25 particles with the Coulomb repulsion 1/r in a periodic 2D cell

25 identical classical particles lie in a periodic cell of area 25, which is a 1 : √2 rectangle. They and their images interact by v(r) = 1/r, in a uniform neutralizing background. Enclose e₀, the least value of the energy per particle e.

Bounds, including those on the frustration, are rounded outwards (lower ones down, upper ones up) after allowing for numerical error, which can move even a round value. Gaps come from the printed bounds.

The edges are 4.204, 5.946, and the wave exp(2πik·x) with indices (n₁ n₂) has k² = q/35.355, where q = 2n₁² + n₂². Take Ewald's split v = s + w with s = erfc(√π r)/r, and let a hat denote the Fourier transform. Then e = b + ½ Σ s(r) + ½ Σ m ŵ(k). The first sum is over a particle's partners and images, averaged over particles, and the second over k ≠ 0, with m = |Σ exp(2πik·x)|²/625. The constant is b = [−ŝ(0) − w(0)]/2 = −2. Both sums are nonnegative, so e₀ ≥ −2.0001.

A Bravais lattice fits if its reciprocal basis has integer indices with determinant ±25. The best found are:
basis | q | first three r (partners) | ½ Σ s | ½ Σ m ŵ | e, at most
(3 −4) (4 3) | 34, 41 | 0.981 (2), 1.077 (2), 1.201 (2) | 0.022884 | 0.022884 | −1.95423
(2 −5) (3 5) | 33, 43 | 0.966 (2), 1.103 (2), 1.189 (2) | 0.023593 | 0.023593 | −1.95281
(4 −1) (1 6) | 33, 38 | 0.966 (2), 1.037 (2), 1.377 (2) | 0.025603 | 0.025603 | −1.9487
(1 5) (5 0) | 27, 50 | 0.874 (2), 1.189 (2), 1.27 (2) | 0.0362 | 0.0362 | −1.9276
The best of 304 numerical descents is lower by 0.00090. A particle's nearest partners average 0.080 at 0.94, 0.16 at 0.95, 0.88 at 0.98–1.00, 0.16 at 1.02, 2.16 at 1.04–1.07 and 0.16 at 1.09, and its verified energy gives e₀ ≤ −1.95513.

Following Delsarte and Yudin, move a function g(x) = Σ g_k cos(2πk·x)/25 from the first sum to the second. Both stay nonnegative if g lies below s summed over images and g_k ≥ −ŵ(k), and the bound rises by [g₀ − g(0)]/2. Linear programs find g, and Taylor bounds on boxes prove the inequality. Gaps are relative to the 0.0449 between b and the upper bound. Unused waves have g_k = 0, so their ½ Σ m ŵ is dropped, which is listed for the best trial on the same scale. The relaxed (dual) optimum can give an unused wave an impossible m ≤ −0.002, and the first with k² < 5.5 is named.
q up to | waves | lower bound | gap | dropped | violated | seconds
11 | 26 | −1.9963 | 92% | 50% | m(2 2) = −0.62 | 0.2
22 | 50 | −1.9840 | 64% | 48% | m(2 4) = −0.56 | 0.2
38 | 88 | −1.9758 | 46% | 24% | m(5 0) = −0.020 | 0.3
76 | 172 | −1.95970 | 10% | under 0.1% | m(0 9) = −0.32 | 0.3
118 | 262 | −1.95926 | 9.2% | under 0.1% | m(0 11) = −0.029 | 1.7
178 | 404 | −1.95922 | 9.1% | under 0.1% | m(6 11) = −0.030 | 1.6
So −1.95922 ≤ e₀ ≤ −1.95513.

Some waves of the best certificate, with m averaged over those related by symmetry (uncertified; 0 means zero within the solvers' tolerance):
indices | number | q | k | ŵ | ŵ + g_k | m, relaxed | m, trial
(0 1) | 2 | 1 | 0.168 | 4.00 | 4.05 | 0 | 5×10⁻⁷
(1 0) | 2 | 2 | 0.238 | 2.32 | 2.35 | 0 | 2×10⁻⁵
(1 1) | 4 | 3 | 0.291 | 1.60 | 1.62 | 0 | 5×10⁻⁶
(3 2) | 4 | 22 | 0.789 | 0.0609 | 0.0370 | 0 | 0.0052
(1 5) | 4 | 27 | 0.874 | 0.0326 | 0.0159 | 0 | 4×10⁻⁵
(3 3) | 4 | 27 | 0.874 | 0.0326 | 0.0123 | 0 | 0.0012
(4 0) | 2 | 32 | 0.951 | 0.0180 | 2.5×10⁻⁵ | 0 | 3×10⁻⁵
(2 5) | 4 | 33 | 0.966 | 0.0160 | 0.0021 | 0 | 0.057
(4 1) | 4 | 33 | 0.966 | 0.0160 | 0 | 0.00078 | 0.0003
(3 4) | 4 | 34 | 0.981 | 0.0142 | 0.0013 | 0 | 0.098
(0 6) | 2 | 36 | 1.009 | 0.0113 | 0 | 0.63 | 0.44
(4 2) | 4 | 36 | 1.009 | 0.0113 | 0 | 0.0029 | 0.0043
(1 6) | 4 | 38 | 1.037 | 0.00903 | 0 | 0.0084 | 0.042
(4 3) | 4 | 41 | 1.077 | 0.00645 | 0 | 0.84 | 0.74
(3 5) | 4 | 43 | 1.103 | 0.00517 | 0 | 0.035 | 0.016
(2 6) | 4 | 44 | 1.116 | 0.00463 | 0 | 0.016 | 0.0057
(4 4) | 4 | 48 | 1.165 | 0.00300 | 0 | 0.13 | 0.025
(0 7) | 2 | 49 | 1.177 | 0.00269 | 0 | 0.33 | 0.076
(5 0) | 2 | 50 | 1.189 | 0.00242 | 0 | 0.0085 | 0.0001
(1 7) | 4 | 51 | 1.201 | 0.00217 | 0 | 0.0079 | 0.15
(5 1) | 4 | 51 | 1.201 | 0.00217 | 4.6×10⁻⁵ | 0 | 0.00033
Over all waves, and from unrounded values, the trial's ½ Σ (ŵ + g_k) m is 63% of the gap, with 9% from (3 2), and its pairs' s − g is the rest.

The infinite triangular crystal has e = −1.960516. This cell provably frustrates it, by between 0.0012 and 0.0054 per particle.